Raising a lower bound with dressed operators: the out-of-plane π and unpaired electrons of the triplet C=C=[C]S[O]

The triplet C₃H₂OS (SMILES C=C=[C]S[O], with its heavy atoms numbered from the left). Its heavy atoms lie in the xy plane. Bond lengths in Å: C2–C3 1.24; S–O 1.48. We keep 6 electrons in 5 localized ROHF/6-31G orbitals of the triplet, and freeze the other 38. Filled in the mean field: 1 = πz(S–O), 2 = πz(C2–C3). Half filled: 3 = πz*(S–O), 4 = p(C1) − p(C3). Empty: 5 = πz*(C2–C3).

Let a_p and b_p remove an up and a down electron from orbital p, and E_pq = a_p†a_q + b_p†b_q. Then H = Σ h_pq E_pq + ½ Σ (pq|rs) (E_pq E_rs − δ_qr E_ps) is defined by these rounded integrals, with h_pq = h_qp and (pq|rs) = (qp|rs) = (rs|pq). Any others are set to zero. That can drop small repulsion integrals. With that and the rounding, this H is only a model of the active space. Energies are in millihartree.
h11 = −1909, h22 = −1791, h33 = −1720, h44 = −1367, h55 = −1428, h12 = −51, h13 = 76, h15 = 16, h23 = −40, h25 = 90, h35 = 10
(11|11) = 439, (11|22) = 213, (11|33) = 414, (11|44) = 148, (11|55) = 226, (22|22) = 470, (22|33) = 192, (22|44) = 280, (22|55) = 477, (33|33) = 600, (33|44) = 140, (33|55) = 198, (44|44) = 441, (44|55) = 296, (55|55) = 508
(12|12) = 5, (13|13) = 119, (15|15) = 12, (23|23) = 11, (24|24) = 3, (25|25) = 136, (35|35) = 10, (45|45) = 4
(11|13) = 10, (11|15) = 32, (11|23) = 27, (11|25) = −44, (11|35) = 32, (22|12) = 11, (22|13) = 23, (22|15) = −33, (22|23) = −30, (22|25) = −3, (22|35) = −30, (33|12) = −17, (33|13) = −143, (33|15) = 13, (33|23) = 49, (33|25) = −27, (33|35) = 37, (44|12) = 2, (44|13) = 11, (44|15) = −17, (44|23) = −19, (44|25) = 28, (44|35) = −20, (55|12) = 12, (55|13) = 28, (55|15) = −33, (55|23) = −30, (55|35) = −31
(12|13) = 14, (12|15) = −2, (12|25) = −18, (13|15) = 13, (13|23) = −19, (13|25) = −8, (13|35) = −5, (15|23) = 4, (15|35) = 8, (23|25) = −18, (23|35) = 9, (24|45) = −3, (25|35) = −18

E₀ is the lowest energy of this finite-basis H for 6 electrons with total spin 1. ⟨H⟩ is linear in the moments γ_pq = ⟨E_pq⟩ and Γ(pq|rs) = ⟨E_pq E_rs⟩ − δ_qr γ_ps, the spin-free one- and two-electron reduced density matrices (RDMs). As H is real, we can take the state to be real, with γ_pq = γ_qp and Γ(pq|rs) = Γ(rs|pq) = Γ(qp|sr). Minimizing ⟨H⟩ over all values of the moments that meet a chosen set of necessary conditions is a semidefinite program, and gives a lower bound (the variational 2-RDM method, or bootstrap).

Our operators are the excitations E_pq, the triplet excitations M_pq = √6 b_p†a_q, the singlet pairs S_pq = b_q a_p + b_p a_q, the triplet pairs T_pq = √6 a_q a_p, the hole pairs S† and T†, and c_p = √2 a_p and c†. The square roots only clear fractions. Averaging a state over all directions of its spin leaves γ and Γ unchanged, so we always do so, for trial states too. Then γ and Γ determine the averages of our operators' products. Normal ordering gives
⟨S_pq†S_rs⟩ = Γ(pr|qs) + Γ(ps|qr)
⟨T_pq†T_rs⟩ = Γ(pr|qs) − Γ(ps|qr)
For holes, add 2δ_pq w_rs + 2δ_rs w_pq − δ_ps w_rq − δ_rq w_ps to each Γ(pq|rs), where w = δ − γ.

The N-representability conditions that we impose are:
- Sum rules, two for the number of electrons and one for the total spin: Σ γ_pp = 6, Σ_r Γ(pq|rr) = 5γ_pq and Σ Γ(pq|qp) = −10.
- Box bounds: 0 ≤ γ_pp ≤ 2, 0 ≤ Γ(pp|qq) ≤ 4, and any other γ is within ±1 and Γ within ±2.
- ⟨A†A⟩ ≥ 0 for each single operator A above.
- The square O†O has ⟨O†O⟩ ≥ 0 for every real combination O of the operators in a chosen basis, so that their moment matrix ⟨A†B⟩ is positive semidefinite. It has a block for each type of operator, and the constant 1 counts as type E. Complete blocks give the P (S, T), Q (S†, T†) and G (E, M) conditions.

This H is small enough to diagonalize, so we do that first. To make a trial state, we take the main kets of the exact lowest state, and optimize and round their amplitudes. This trial state, which we don't normalize, gives an upper bound. In its kets, pq creates the singlet pair a_p†b_q† + a_q†b_p†, pp creates a_p†b_p†, and a lone p creates a_p†.
ψ = 200|11 22 3 4⟩ − 32|11 55 3 4⟩ + 7|11 33 4 5⟩ + 5|11 23 4 5⟩ − 5|11 55 2 4⟩ − 2|11 25 3 4⟩ + 2|15 33 2 4⟩ − 2|22 33 4 5⟩ − 2|22 35 1 4⟩ − |12 55 3 4⟩ − |22 55 3 4⟩
Its energy is U ≈ −6684.740, and its correlation energy, counted from its first ket, is 24. The orbitals hold 2.00, 1.95, 1.00, 1.00 and 0.05 electrons. By the gap we mean U minus the lower bound, and by a gain or loss a rise or fall of the lower bound. We also solve with complete blocks beforehand, and use that bound and E₀ to judge our progress and decide when to stop.

We start with these operators in the basis:
Complete blocks: E, M, T
The bound is then −6707.77.

The solver's cost grows with the size of the moment matrix, so here we add dressed operators: fixed combinations of up to 8 terms, each of which takes only one row. To find candidates, we take the matrix that each block would have if it were complete, as 1 − θ times its value at the minimizer plus θ times its value in ψ. We search it for small submatrices with a negative eigenvalue, and round the lowest eigenvectors of the most promising. There are three ways to use each: imposing only its own square, adding it to the basis as one operator, so that it can mix with the others in its block, and adding each of its terms separately. Each way includes the one before. At each step we try each candidate as one operator, and keep the one that gains most. Afterwards we compare the three ways for the winner and a random sample of the others. Choices are made before rounding, and ties or very near ties are broken arbitrarily. Gains, losses and computed bounds follow from the rounded gaps, so a very small gain or loss shows as zero. Moments, matrix entries, weights and other diagnostics are each rounded from unrounded values, so they can disagree in the last digits, or show as zero when small. Numbers are computed in floating point unless they are called proved. Proved bounds are rounded outwards, and the windows between them come from the printed numbers, as do percentages. By the minimizer we mean the optimal moments, taken near their analytic centre if they aren't unique.

The dual solution is a certificate: it writes ⟨H⟩ as the bound plus nonnegative terms, such as weighted squares. A term's slack is its value in ψ, so the slacks add up to the gap and show where the bound, or ψ, falls short. In a tight certificate, an operator's square can therefore have a large weight only if the operator nearly annihilates ψ. A certificate's split into squares isn't unique, so squares that we quote in different places can come from different splits.

Step 1. The gap is 23.03. We try 12 candidates, and show 6.
The minimizer has Γ(13|13) = −0.23 (0.00 in ψ; coefficient 119 in ⟨H⟩, counting every term with this moment), γ33 = 1.07 (1.00 in ψ), Γ(11|11) = 1.86 (2.00 in ψ), γ11 = 1.93 and Γ(33|33) = 0.14. For O = S11† + S33†,
⟨O†O⟩ = [4 − 4γ11 + 2Γ(11|11)] + [4 − 4γ33 + 2Γ(33|33)] + 4Γ(13|13) = 0.00 + 0.00 − 0.92 = −0.92, against 0.003 in ψ.
θ | O | ⟨O†O⟩ | in ψ | gain from its square | as one operator | as separate terms
0 | S11† + S33† | −0.92 | 0.003 | 13.09 | 13.09 | 13.11
0 | S33† − 0.9 S13† | −0.10 | 0.002 | 3.49 | 3.49 | 3.74
0 | S11† + 0.9 S13† | −0.088 | 0.0003 | 2.28 | 2.28 | 2.61
0 | S33† + 0.8 S23† | −0.10 | 0.007 | 0.54 | 0.54 | 0.68
0 | T13† + 0.7 T25† − 0.4 T23† + 0.3 T15† | −0.075 | 0.0064 | 0.29 | 0.29 | 0.68
0.7 | T13† + 0.8 T25† + 0.4 T15† − 0.2 T23† | −0.075 | 0.0011 | 0.26 | 0.26 | 0.68
We keep S11† + S33†. Since S11† puts an electron into the nearly full πz(S–O), it nearly annihilates ψ, and its square averages to only 0.0005 there.

Step 2. The gap is 9.94. We try 10 candidates, and show 6.
Terms with most slack, taking at most one from each block: the square of E13 − 0.75 E33 − 0.2 E25 + 0.54 + … with weight 167 has 3.8; the square of M35 − 0.94 M22 − 0.74 M12 + 0.65 M23 + … with weight 6.7 has 1.7.
The minimizer has γ33 = 1.07 (1.00 in ψ) and Γ(13|33) = 0.05 (0.00 in ψ; coefficient −286 in ⟨H⟩). For A = S13† and B = S33†,
⟨A†A⟩ = 2 − γ11 − γ33 + Γ(11|33) + Γ(13|31) = 0
⟨A†B⟩ = −2γ13 + 2Γ(13|33) = 0.11, ⟨B†B⟩ = 4 − 4γ33 + 2Γ(33|33) = 0.01
So O = A − B has ⟨O†O⟩ = −0.21, against 0.002 in ψ.
θ | O | ⟨O†O⟩ | in ψ | gain from its square | as one operator | as separate terms
0 | S22† + 0.8 S44† + 0.6 S33† + 0.2 S55† | −0.79 | 0.012 | 0.56 | 0.63 | 1.20
0 | S12† − S33† | −0.45 | 0.003 | 1.53 | 1.73 | 2.11
0 | S13† − S33† | −0.21 | 0.002 | 2.75 | 2.78 | 3.13
0 | S11† + S13† | −0.14 | <0.001 | 1.35 | 2.78 | 3.13
0 | T13† + 0.3 T12† | −0.0059 | 0.00064 | 0.02 | 0.02 | 0.07
0.7 | T13† + 0.3 T12† + 0.2 T25† | −0.011 | 0.0006 | 0.05 | 0.05 | 0.11
We keep S13† − S33†. Since S13† puts an electron into the nearly full πz(S–O), it nearly annihilates ψ, and its square averages to only 0.0001 there.

Step 3. The gap is 7.16. We try 9 candidates, and show 5.
Slack in each block or other part of the certificate, leaving out any that rounds to zero: single operators 0.1, E 4.4, M 2.5, S† 0.2.
Terms with most slack: the square of E13 − 0.42 E33 − 0.35 E25 + 0.57 + … with weight 131 has 2.1; the square of M55 + M13 − 0.91 M35 + 0.89 M12 + … with weight 5.4 has 1.2.
The minimizer has Γ(45|45) = −0.13 (0.00 in ψ; coefficient 4 in ⟨H⟩), Γ(22|22) = 1.93, Γ(24|24) = −0.10, Γ(25|25) = −0.34, Γ(44|44) = 0.00 and Γ(55|55) = 0.07. For O = S44 + S55 + 0.2 S22,
⟨O†O⟩ = 2Γ(44|44) + 2Γ(55|55) + 0.08Γ(22|22) + 4Γ(45|45) + 0.8Γ(24|24) + 0.8Γ(25|25) = 0.00 + 0.14 + 0.15 − 0.52 − 0.08 − 0.27 = −0.58, against 0.009 in ψ.
θ | O | ⟨O†O⟩ | in ψ | gain from its square | as one operator | as separate terms
0 | S44 + S55 + 0.2 S22 | −0.58 | 0.009 | 0.34 | 0.34 | 0.34
0 | S12† − S33† | −0.32 | 0.003 | 1.18 | 1.24 | 2.19
0 | S22† + S44† + 0.4 S33† + 0.2 S55† | −0.60 | 0.011 | 0.29 | 0.30 | 1.92
0.7 | S12† − 0.9 S33† | −0.29 | 0.002 | 1.21 | 1.27 | 2.19
0.7 | T13† + 0.9 T15† + 0.2 T25† | −0.0084 | 0.00045 | 0.03 | 0.03 | 0.03
We keep S12† − 0.9 S33†.

Step 4. The gap is 5.89. We try 10 candidates, and show 4.
The off-diagonal moments that lower the minimizer's energy most, relative to ψ, are Γ(25|25) = −0.344 (−0.311 in ψ; coefficient 136 in ⟨H⟩), Γ(11|35) = −0.08 (−0.01 in ψ; coefficient 64 in ⟨H⟩) and γ23 = 0.05 (0.01 in ψ; coefficient −80 in ⟨H⟩).
The minimizer has Γ(45|45) = −0.13 (0.00 in ψ; coefficient 4 in ⟨H⟩), Γ(44|44) = 0.01 and Γ(55|55) = 0.07. For O = S44 + 0.8 S55,
⟨O†O⟩ = 2Γ(44|44) + 1.28Γ(55|55) + 3.2Γ(45|45) = 0.02 + 0.09 − 0.42 = −0.31, against 0.065 in ψ.
θ | O | ⟨O†O⟩ | in ψ | gain from its square | as one operator | as separate terms
0 | S44 + 0.8 S55 | −0.31 | 0.065 | 0.16 | 0.16 | 0.18
0.7 | S44 + S55 + 0.2 S22 | −0.58 | 0.009 | 0.33 | 0.33 | 0.34
0 | S22† + 0.8 S44† + 0.6 S33† + 0.2 S55† | −0.68 | 0.012 | 0.43 | 0.46 | 2.59
0 | S13† − 0.4 S33† | −0.013 | 0.0003 | 0.79 | 0.92 | 0.92
We keep S13† − 0.4 S33†.

Step 5. The gap is 4.97. We try 11 candidates, and show 6.
Slack by part: single operators 0.1, E 2.4, M 2.4, S† 0.1.
The minimizer has Γ(45|45) = −0.14 (0.00 in ψ; coefficient 4 in ⟨H⟩), Γ(35|35) = −0.09 (0.00 in ψ; coefficient 10 in ⟨H⟩), Γ(22|22) = 1.93, Γ(23|23) = −0.13, Γ(24|24) = −0.11, Γ(25|25) = −0.34, Γ(33|33) = 0.02, Γ(34|34) = 0.00, Γ(44|44) = 0.00 and Γ(55|55) = 0.06. For O = S55 + 0.9 S44 + 0.6 S33 + 0.2 S22,
⟨O†O⟩ = 2Γ(55|55) + 1.62Γ(44|44) + 0.72Γ(33|33) + 0.08Γ(22|22) + 3.6Γ(45|45) + 2.4Γ(35|35) + 0.8Γ(25|25) + 2.16Γ(34|34) + 0.72Γ(24|24) + 0.48Γ(23|23) = 0.29 (diagonal) − 1.13 (cross terms) = −0.84, against 0.011 in ψ.
θ | O | ⟨O†O⟩ | in ψ | gain from its square | as one operator | as separate terms
0 | S44 + 0.8 S55 | −0.35 | 0.065 | 0.21 | 0.21 | 0.26
0.7 | S44 + S55 + 0.2 S22 | −0.63 | 0.009 | 0.40 | 0.40 | 0.46
0 | S55 + 0.9 S44 + 0.6 S33 + 0.2 S22 | −0.84 | 0.011 | 0.63 | 0.63 | 0.77
0.7 | S55 + 0.9 S44 + 0.5 S33 + 0.2 S22 | −0.78 | 0.010 | 0.60 | 0.60 | 0.77
0 | S22† + 0.9 S33† + 0.8 S44† | −0.71 | 0.11 | 0.44 | 0.61 | 0.75
0.7 | S22† + S33† + 0.2 S55† | −0.57 | 0.013 | 0.63 | 1.01 | 1.14
We keep S22† + S33† + 0.2 S55†. To see why S22† and S55† go together, note that S22†|11 55 3 4⟩ = S55†|11 22 3 4⟩. These kets have amplitudes −32 and 200 in ψ, so they cancel in S22† + 0.16 S55†. Its square averages to 0.0048 in ψ, against 0.10 for S22† alone.

Step 6. The gap is 3.96. We try 10 candidates, and show 6.
Off the diagonal, the energy is lowered most by Γ(11|35) = −0.07 (−0.01 in ψ; coefficient 64 in ⟨H⟩), Γ(25|25) = −0.335 (−0.311 in ψ; coefficient 136 in ⟨H⟩) and γ13 = −0.013 (0.000 in ψ; coefficient 152 in ⟨H⟩).
The minimizer has Γ(45|45) = −0.14 (0.00 in ψ; coefficient 4 in ⟨H⟩), Γ(44|44) = 0.00 and Γ(55|55) = 0.06. For O = S44 + 0.8 S55,
⟨O†O⟩ = 2Γ(44|44) + 1.28Γ(55|55) + 3.2Γ(45|45) = 0.00 + 0.08 − 0.45 = −0.37, against 0.065 in ψ.
θ | O | ⟨O†O⟩ | in ψ | gain from its square | as one operator | as separate terms
0 | S44 + 0.8 S55 | −0.37 | 0.065 | 0.22 | 0.22 | 0.27
0 | S44† + 0.9 S22† + 0.2 S55† | −0.52 | 0.016 | 0.30 | 0.50 | 0.66
0 | S44† + 0.8 S22† | −0.30 | 0.067 | 0.14 | 0.25 | 0.66
0 | T13† + 0.5 T15† + 0.4 T25† | −0.0063 | 0.00065 | 0.03 | 0.03 | 0.04
0 | T13† + 0.5 T25† | −0.0047 | 0.0012 | 0.02 | 0.02 | 0.03
0.7 | T13† + 0.5 T15† + 0.3 T25† − 0.01 T35† | −0.0066 | 0.00014 | 0.05 | 0.05 | 0.09
We keep S44† + 0.9 S22† + 0.2 S55†.

Step 7. The gap is 3.46. We try 11 candidates, and show 6.
The minimizer has Γ(45|45) = −0.095 (0.00 in ψ; coefficient 4 in ⟨H⟩), Γ(35|35) = −0.07 (0.00 in ψ; coefficient 10 in ⟨H⟩), Γ(22|22) = 1.93, Γ(23|23) = 0.01, Γ(24|24) = 0.02, Γ(25|25) = −0.33, Γ(33|33) = 0.02, Γ(34|34) = 0.00, Γ(44|44) = 0 and Γ(55|55) = 0.06. For O = S55 + 0.9 S44 + 0.5 S33 + 0.2 S22,
⟨O†O⟩ = 2Γ(55|55) + 1.62Γ(44|44) + 0.5Γ(33|33) + 0.08Γ(22|22) + 3.6Γ(45|45) + 2Γ(35|35) + 0.8Γ(25|25) + 1.8Γ(34|34) + 0.72Γ(24|24) + 0.4Γ(23|23) = 0.28 (diagonal) − 0.73 (cross terms) = −0.45, against 0.010 in ψ.
θ | O | ⟨O†O⟩ | in ψ | gain from its square | as one operator | as separate terms
0 | S55 + 0.9 S44 + 0.5 S33 + 0.2 S22 | −0.45 | 0.010 | 0.21 | 0.21 | 0.26
0 | S44 + 0.7 S55 | −0.21 | 0.050 | 0.07 | 0.07 | 0.10
0 | S33† − 0.8 S25† + 0.5 S23† | −0.092 | 0.0008 | 0.44 | 0.72 | 1.22
0 | S33† + 0.6 S23† | −0.033 | 0.0028 | 0.44 | 1.09 | 1.09
0.7 | T13† + 0.5 T15† + 0.4 T25† | −0.010 | 0.0006 | 0.06 | 0.06 | 0.07
0 | T13† + 0.6 T25† + 0.4 T15† | −0.012 | 0.0015 | 0.04 | 0.04 | 0.07
We keep S33† + 0.6 S23†.

Step 8. The gap is 2.366. We try 13 candidates, and show 5.
The minimizer has Γ(23|53) = 0.010 (−0.001 in ψ; coefficient 18 in ⟨H⟩). For A = S25† and B = S33†,
⟨A†A⟩ = 2 − γ22 − γ55 + Γ(22|55) + Γ(25|52) = 0.001
⟨A†B⟩ = 2Γ(23|53) = 0.019, ⟨B†B⟩ = 4 − 4γ33 + 2Γ(33|33) = 0.008
So O = A − 0.8B has ⟨O†O⟩ = −0.024, against 0.0056 in ψ.
θ | O | ⟨O†O⟩ | in ψ | gain from its square | as one operator | as separate terms
0 | S33 + S55 + 0.1 S22 | −0.33 | 0.023 | 0.201 | 0.201 | 0.224
0 | S33 + 0.8 S55 | −0.21 | 0.071 | 0.131 | 0.131 | 0.145
0 | S25† − 0.8 S33† | −0.024 | 0.0056 | 0.045 | 0.131 | 0.131
0 | S11† + 0.1 S35† | −0.0079 | 0.0063 | 0.106 | 0.265 | 0.265
0.7 | T13† + 0.5 T25† + 0.2 T12† − 0.1 T23† − 0.01 T35† | −0.0051 | 0.00035 | 0.015 | 0.015 | 0.041
We keep S11† + 0.1 S35†.

Step 9. The gap is 2.101. We try 13 candidates, and show 5.
Terms with most slack: the square of M55 + 0.85 M22 − 0.79 M25 − 0.44 M35 + … with weight 10 has 0.6; the square of E25 − 0.65 E33 − 0.52 E11 + 2.01 + … with weight 169 has 0.23; the square of S11† + 0.39 S12† − 0.26 S33† − 0.11 S23† + … with weight 39 has 0.11.
The minimizer has γ55 = 0.059 (0.054 in ψ) and Γ(15|32) = 0.0035 (0.0003 in ψ; coefficient 8 in ⟨H⟩). For A = T13† and B = T25†,
⟨A†A⟩ = 6 − 3γ11 − 3γ33 + Γ(11|33) − Γ(13|31) = 0
⟨A†B⟩ = Γ(12|35) − Γ(15|32) = −0.0047, ⟨B†B⟩ = 6 − 3γ22 − 3γ55 + Γ(22|55) − Γ(25|52) = 0.005
So O = A + 0.6B has ⟨O†O⟩ = −0.0038, against 0.0017 in ψ.
θ | O | ⟨O†O⟩ | in ψ | gain from its square | as one operator | as separate terms
0.7 | S33 + S55 + 0.2 S22 | −0.42 | 0.015 | 0.456 | 0.456 | 0.468
0 | S33† − 0.9 S25† + 0.4 S44† − 0.3 S22† + 0.3 S23† | −0.055 | 0.014 | 0.139 | 0.239 | 0.431
0.7 | S25† − 0.8 S44† − 0.6 S33† − 0.3 S15† − 0.3 S23† | −0.045 | 0.0009 | 0.050 | 0.109 | 0.512
0 | T13† + 0.6 T25† | −0.0038 | 0.0017 | 0.007 | 0.007 | 0.014
0 | T13† + 0.5 T25† + 0.3 T12† | −0.0038 | 0.0014 | 0.009 | 0.009 | 0.016
We keep S33 + S55 + 0.2 S22. Note that S55|11 55 3 4⟩ = S22|11 22 3 4⟩. These kets have amplitudes −32 and 200 in ψ, so they cancel in S55 + 0.16 S22. Its square averages to 0.0028 in ψ, against 0.10 for S55 alone.

Step 10. The gap is 1.645. We try 13 candidates, and show 5.
Slack by part: single operators 0.02, E 0.63, M 0.79, S 0.03, S† 0.17, T 0.01.
The minimizer has Γ(23|53) = 0.011 (−0.001 in ψ; coefficient 18 in ⟨H⟩). For A = S25† and B = S33†,
⟨A†A⟩ = 2 − γ22 − γ55 + Γ(22|55) + Γ(25|52) = 0.001
⟨A†B⟩ = 2Γ(23|53) = 0.022, ⟨B†B⟩ = 4 − 4γ33 + 2Γ(33|33) = 0.009
So O = A − 0.8B has ⟨O†O⟩ = −0.028, against 0.0056 in ψ.
θ | O | ⟨O†O⟩ | in ψ | gain from its square | as one operator | as separate terms
0.7 | S44 + S55 − 0.4 S25 + 0.4 S33 + 0.2 S22 − 0.06 S23 | −0.088 | 0.0078 | 0.069 | 0.077 | 0.208
0.7 | S44 + 0.9 S55 + 0.14 S22 | −0.057 | 0.0023 | 0.049 | 0.063 | 0.068
0 | S25† − 0.8 S33† | −0.028 | 0.0056 | 0.037 | 0.125 | 0.125
0.7 | S25† − 0.9 S33† − 0.4 S23† − 0.4 S44† | −0.050 | 0.0009 | 0.069 | 0.121 | 0.163
0.7 | T13† + 0.6 T25† − 0.1 T23† | −0.0067 | 0.00081 | 0.022 | 0.022 | 0.032
We keep S25† − 0.8 S33†.

With 10 dressed operators, the bound is −6686.260 and the gap is 1.520. We stop here to keep the program small. The operators' squares alone would leave a gap of 3.71, and their separate terms (13 operators) would leave 1.464.
For comparison, a greedy search with up to 10 plain operators picks these, with the gap after each: S11† and S33† → 9.92; S13† → 6.81; S12† → 4.97; S23† → 4.24; S22† → 3.46; S55† → 2.928; S44† → 2.229; S35† → 1.801; S25† → 1.670.

Completing every block, which gives all of P, Q and G, would leave a gap of 1.096. Adding the T1 and T2 conditions as well, ⟨O†O + OO†⟩ ≥ 0 for every cubic O, would leave 0.193.

The sum-of-squares certificate for the conditions that we chose, rounded to rational numbers and verified in exact arithmetic, proves E₀ ≥ −6686.261. These are some of its main squares:
weight | operator | slack
185 | E25 − 0.4 E11 − 0.33 E55 + 1.68 + … | 0.21
161 | E33 + 0.62 E11 + 0.27 E35 − 2.4 + … | 0.06
142 | E55 + 0.98 E22 + 0.32 E11 − 2.6 + … | 0.09
82 | S13† − 0.38 S44† − 0.27 S33† + 0.14 S22† + … | 0.01
75 | S13† − 0.75 S33† + 0.41 S44† − 0.37 S11† + … | 0.03
72 | M25 + 0.32 M12 − 0.23 M55 + 0.22 M15 + … | 0.30
The sum E22 + E55 counts the electrons in πz(C2–C3) and πz*(C2–C3) together, and that number fluctuates much less than its parts: its variance is 0.0022 in ψ, against 0.10 for E55 alone.

With the trial state, we have proved −6686.261 ≤ E₀ ≤ −6684.740, a window of 1.521, or 6.3% of ψ's correlation energy. Our earlier diagonalization gave E₀ ≈ −6684.922, so the lower bound is off by 1.339 and the upper by 0.182.